What does it cost to align the spins of W¹⁴⁺?

The tungsten ion W¹⁴⁺ has 60 electrons and a fixed nucleus, with H = Σᵢ(−½∇ᵢ² − 74/rᵢ) + W (continuum, nonrelativistic, atomic units), where W sums 1/rᵢⱼ over 1770 pairs. Bound the lowest energy E(S) at total spin S = 0, 4, 9, 14, 18, 22, 25, 29 and 30, and compare it with the ground state's, E₀.

Bounds, including those on the percentage cost of full polarization, are rounded outwards (lower ones down, upper ones up). Gaps and percentages come from the printed numbers.

The Hartree–Fock determinant [Kr] 4d¹⁰ 4f¹⁴ ¹S gives E₀ ≤ −15223. A multiplet of spin S or more has a component with 30 + S electrons up and 30 − S down, which fill levels separately. Without W, shell n holds n² of each at −2738/n²:

S | up, by shell | down, by shell | Σ 1/(2n²) | E(S) ≥
0 | 1 + 4 + 9 + 16 | 1 + 4 + 9 + 16 | 4 | −21904
4 | 1 + 4 + 9 + 16 + 4 | 1 + 4 + 9 + 12 | 791/200 | −21658
9 | 1 + 4 + 9 + 16 + 9 | 1 + 4 + 9 + 7 | 3119/800 | −21350
14 | 1 + 4 + 9 + 16 + 14 | 1 + 4 + 9 + 2 | 1537/400 | −21042
18 | 1 + 4 + 9 + 16 + 18 | 1 + 4 + 7 | 1687/450 | −20529
22 | 1 + 4 + 9 + 16 + 22 | 1 + 4 + 3 | 541/150 | −19751
25 | 1 + 4 + 9 + 16 + 25 | 1 + 4 | 7/2 | −19166
29 | 1 + 4 + 9 + 16 + 25 + 4 | 1 | 55/18 | −16733
30 | 1 + 4 + 9 + 16 + 25 + 5 | 0 | 185/72 | −14071

This already excludes S = 30 for the ground state. Smearing the 60 electrons to Gaussians of width s lowers their repulsion, and their difference from a screening charge (charges q shaped like exp(−r²/a²)) has a positive Coulomb energy. Dropping that square gives Onsager's inequality W ≥ Σᵢu(rᵢ) − D, with u(r) = maxₛ[Σq erf(r/√(a² + s²))/r − 1/(√(2π)s)] and D = ΣΣqq′/√(π(a² + a′²)). That leaves independent electrons, whose lowest levels we add up. In −½∇² − 74/r + u with no condition on the spin, (q, a) = (1.8, 0.02), (6.1, 0.059), (16.2, 0.15), (35.5, 0.43) gives D ≤ 5446.96 and, per electron, the lower bounds 1s² −2376.47, 2s² −403.25, 2p⁶ −388.52, 3s² −101.28, 3p⁶ −94.15, 3d¹⁰ −80.49, 4s² −29.14, 4p⁶ −26.07, 4d¹⁰ −20.35, 4f¹⁴ −12.71, so E₀ ≥ −10059.06 − 5446.96 ≥ −15507.

Refitting the screening for each S, and taking a determinant of that spin, brackets each excitation energy:

S | determinant | E(S) ≤ | E(S) ≥ | E(S) − E₀
0 | [Kr] 4d¹⁰ 4f¹⁴ | −15223 | −15507 | 0 to 284
4 | [Kr] 4d¹⁰ 4f¹⁰ 5s 5p³ | −15218 | −15499 | 0 to 289
9 | [Kr] 4d⁸ 4f⁷ 5s 5p³ 5d⁵ | −15180 | −15453 | 0 to 327
14 | [Ar] 3d¹⁰ 4s² 4p⁴ 4d⁵ 4f⁷ 5s 5p³ 5d⁵ 5f⁵ | −15087 | −15350 | 0 to 420
18 | [Ar] 3d⁸ 4s 4p³ 4d⁵ 4f⁷ 5s 5p³ 5d⁵ 5f⁷ 6s 6p | −14873 | −15120 | 103 to 634
22 | [Ne] 3s² 3p⁵ 3d⁵ 4s 4p³ 4d⁵ 4f⁷ 5s 5p³ 5d⁵ 5f⁷ 5g² 6s 6p³ | −14498 | −14725 | 498 to 1009
25 | [Ne] 3s 3p³ 3d⁵ 4s 4p³ 4d⁵ 4f⁷ 5s 5p³ 5d⁵ 5f⁷ 5g⁵ 6s 6p³ | −14163 | −14372 | 851 to 1344
29 | 1s² 2s 2p³ 3s 3p³ 3d⁵ 4s 4p³ 4d⁵ 4f⁷ 5s 5p³ 5d⁵ 5f⁷ 5g⁹ 6s 6p³ | −12436 | −12597 | 2626 to 3071
30 | 1s 2s 2p³ 3s 3p³ 3d⁵ 4s 4p³ 4d⁵ 4f⁷ 5s 5p³ 5d⁵ 5f⁷ 5g⁹ 6s 6p³ 6d | −9983 | −10116 | 5107 to 5524

Here are the certificates for four of these rows. For S = 14, (q, a) = (2.9, 0.025), (10.5, 0.086), (22.8, 0.23), (23.4, 0.72) and D ≤ 4942.06 (the unrounded sum of self-energies near 134, 511, 902, 303 and cross terms near 384, 322, 106, 1100, 382, 796). For S = 18, (q, a) = (2.6, 0.024), (9.6, 0.079), (22.6, 0.23), (24.6, 0.76) and D ≤ 4649.60 (the unrounded sum of self-energies near 112, 465, 886, 318 and cross terms near 341, 287, 94.9, 1007, 349, 790). For S = 25, (q, a) = (2.5, 0.024), (9.3, 0.078), (18, 0.25), (29.6, 0.75) and D ≤ 4057.94 (the unrounded sum of self-energies near 104, 442, 517, 466 and cross terms near 321, 202, 111, 721, 412, 760). For S = 30, (q, a) = (2.3, 0.036), (7.8, 0.11), (18.8, 0.29), (30.7, 0.75) and D ≤ 3414.64 (the unrounded sum of self-energies near 58.6, 221, 486, 501 and cross terms near 175, 167, 106, 533, 356, 810). Lower bounds on the filled levels:

subshell | S = 14 | S = 18 | S = 25 | S = 30
1s | 1↑ 1↓ −2388.10 | 1↑ 1↓ −2398.66 | 1↑ 1↓ −2425.97 | 1↑ −2503.34
2s | 1↑ 1↓ −414.26 | 1↑ 1↓ −423.67 | 1↑ 1↓ −446.61 | 1↑ −485.02
2p | 3↑ 3↓ −399.63 | 3↑ 3↓ −409.25 | 3↑ 3↓ −433.09 | 3↑ −477.45
3s | 1↑ 1↓ −111.60 | 1↑ 1↓ −117.99 | 1↑ −132.61 | 1↑ −147.30
3p | 3↑ 3↓ −104.52 | 3↑ 3↓ −111.16 | 3↑ −126.47 | 3↑ −142.83
3d | 5↑ 5↓ −90.97 | 5↑ 3↓ −98.28 | 5↑ −115.31 | 5↑ −133.99
4s | 1↑ 1↓ −36.87 | 1↑ −40.14 | 1↑ −46.35 | 1↑ −51.20
4p | 3↑ 1↓ −33.76 | 3↑ −37.06 | 3↑ −43.44 | 3↑ −48.72
4d | 5↑ −27.99 | 5↑ −31.38 | 5↑ −38.16 | 5↑ −43.87
4f | 7↑ −20.41 | 7↑ −23.93 | 7↑ −31.47 | 7↑ −36.94
5s | 1↑ −14.79 | 1↑ −16.14 | 1↑ −18.18 | 1↑ −19.57
5p | 3↑ −13.49 | 3↑ −14.81 | 3↑ −16.83 | 3↑ −18.31
5d | 5↑ −11.18 | 5↑ −12.42 | 5↑ −14.40 | 5↑ −15.87
5f | 5↑ −8.38 | 7↑ −9.48 | 7↑ −11.33 | 7↑ −12.48
5g | empty | empty | 5↑ −7.88 | 9↑ −8.35
6s | empty | 1↑ −8.24 | 1↑ −8.88 | 1↑ −9.24
6p | empty | 1↑ −7.66 | 3↑ −8.29 | 3↑ −8.67
6d | empty | empty | empty | 1↑ −7.59

So E(14) ≥ −10407.18 − 4942.06 ≥ −15350, E(18) ≥ −10470.00 − 4649.60 ≥ −15120, E(25) ≥ −10313.16 − 4057.94 ≥ −14372 and E(30) ≥ −6700.94 − 3414.64 ≥ −10116. As −15120 > −15223, every ground state of W¹⁴⁺ has S ≤ 17. S = 14 is not excluded: its determinant is 136 above the best one, but its gap is 263. Between neighbouring rows the bounds prove E(18) < E(22), E(22) < E(25), E(25) < E(29) and E(29) < E(30).

Each gap, split by evaluating the steps in the determinant, against its exchange energy X (uncertified):

S | gap | smearing loss | dropped square | the rest | X | gap/X
0 | 284 | 123 | 158 | 3 | 295 | 0.96
4 | 281 | 121 | 156 | 4 | 292 | 0.96
9 | 273 | 119 | 151 | 3 | 289 | 0.94
14 | 263 | 113 | 147 | 3 | 287 | 0.92
18 | 247 | 106 | 139 | 2 | 281 | 0.88
22 | 227 | 95 | 129 | 3 | 272 | 0.83
25 | 209 | 88 | 119 | 2 | 270 | 0.77
29 | 161 | 65 | 94 | 2 | 251 | 0.64
30 | 133 | 49 | 83 | 1 | 232 | 0.57

From S = 0 to 30 the antiparallel pairs, which no Fermi hole keeps apart, go from 900 to 0, and the smearing loss from 42% to 21% of X. Full polarization costs between 33.5% and 35.7% of the total binding energy.